Dicke model of 4 qubits with a direct dipole coupling

N = 4 qubits with Pauli matrices X, Y, Z couple to an untruncated mode through q = a + a† and y = ΣXᵢ/√N. In units of a's quantum,
H = a†a + 0.125ΣZᵢ + 0.3qy + 0.1y².
Enclose the ground energy E over all spin sectors, and ⟨q²⟩.

Bounds and percentage ranges are rounded outwards (lower ends down, upper ends up), and product states' energies are rounded up. Gaps and percentage errors come from the printed numbers.

With |A|² = A†A, a†a = |a − a†|²/4 + q²/4 − 1/2, so the commuting coordinates x = (q, y) have the potential xᵀKx/4, with K = [1, 0.6; 0.6, 0.4]. The qubits' splitting is Δ = 0.25. If their total spin were an oscillator (Holstein–Primakoff), the squared frequencies would be the eigenvalues of diag(1, 0.25)(K + diag(0, 0.25)), so z² − 1.1625z + 0.0725 = 0 and z ≈ 0.0661, 1.10. The unrounded roots estimate E as (Σ√z − 1.25)/2 − 0.5 ≈ −0.4728849. A product state with ⟨X⟩ = 0, and each mode in its best Gaussian state, gives E ≤ −0.40000. Ritz's method on 405 permutation-symmetric states about it gives E ≤ −0.47293, a gain of C ≈ 0.0729.

From below, subtract |A|²/4 for one operator A on each mode and each qubit, as if the ground state were a Gaussian in x.
For a: A = (a − a†) + 0.97q + 0.47y. Its commutator leaves (0.97 − 1)/2 = −0.015.
For a qubit: A = −icY + 0.47(X − y/√4) + (0.23q + 0.63y)/√4. Its own X has the weight 0.47 + (0.63 − 0.47)/4 = 0.51, so c = 0.25/0.51 ≈ 0.49020 makes the commutator supply 0.125Z. In the sum over the group, Σ(X − y/√N)² = N − y² and its cross terms cancel, so the group costs 4(c² + 0.47²)/4 ≤ 0.4612.
Let W's rows be the linear forms in x that end each A. What is left of K is
K + diag(0, 0.47²) − WᵀW = [0.0062, −0.0008; −0.0008, 0.0031].
That is positive semidefinite, with the nonzero pivots 0.0062, 0.0030, so E ≥ −0.015 − 0.4612 = −0.4762.

With more digits, and with parts of W left out:
restriction | lower bound | gap/C | time
no x in the mode's A (adiabatic) | −0.922 | 6.2 | 9 ms
W diagonal | −0.743 | 3.7 | 8 ms
no q in the qubits' A | −0.491 | 0.25 | 8 ms
no y in the mode's A | −0.604 | 1.8 | 9 ms
no restriction | −0.47334 | 0.0056 | 10 ms
The oscillator estimate is too high by 0.061% to 0.63% of C.

Re-optimized squares give H + 0.01q² ≥ −0.46115 and H − 0.01q² ≥ −0.48598. Subtracting E ≤ −0.47293 and dividing shows 1.178 ≤ ⟨q²⟩ ≤ 1.305 in the ground state, where a's vacuum has 1.

With one thing changed, and C taken afresh in each row:
change | product state's ⟨X⟩ | its energy | oscillator estimate | E | gap/C
mode–qubit couplings × 0.25 | 0 | −0.40000 | −0.42596 | [−0.42424, −0.42385] | 0.016
× 0.5 | 0 | −0.40000 | −0.43384 | [−0.43246, −0.43211] | 0.011
× 0.75 | 0 | −0.40000 | −0.44834 | [−0.44766, −0.44733] | 0.0070
× 1.5 | 0.872 | −0.532 | unstable | [−0.630, −0.614] | 0.20
× 2 | 0.976 | −1.094 | unstable | [−1.141, −1.108] | 2.4
each N × 4 | 0 | −1.90000 | −1.97288 | [−1.97301, −1.97289] | 0.0016
each N × 20 | 0 | −9.900000 | −9.972885 | [−9.972909, −9.972887] | 3.0e-4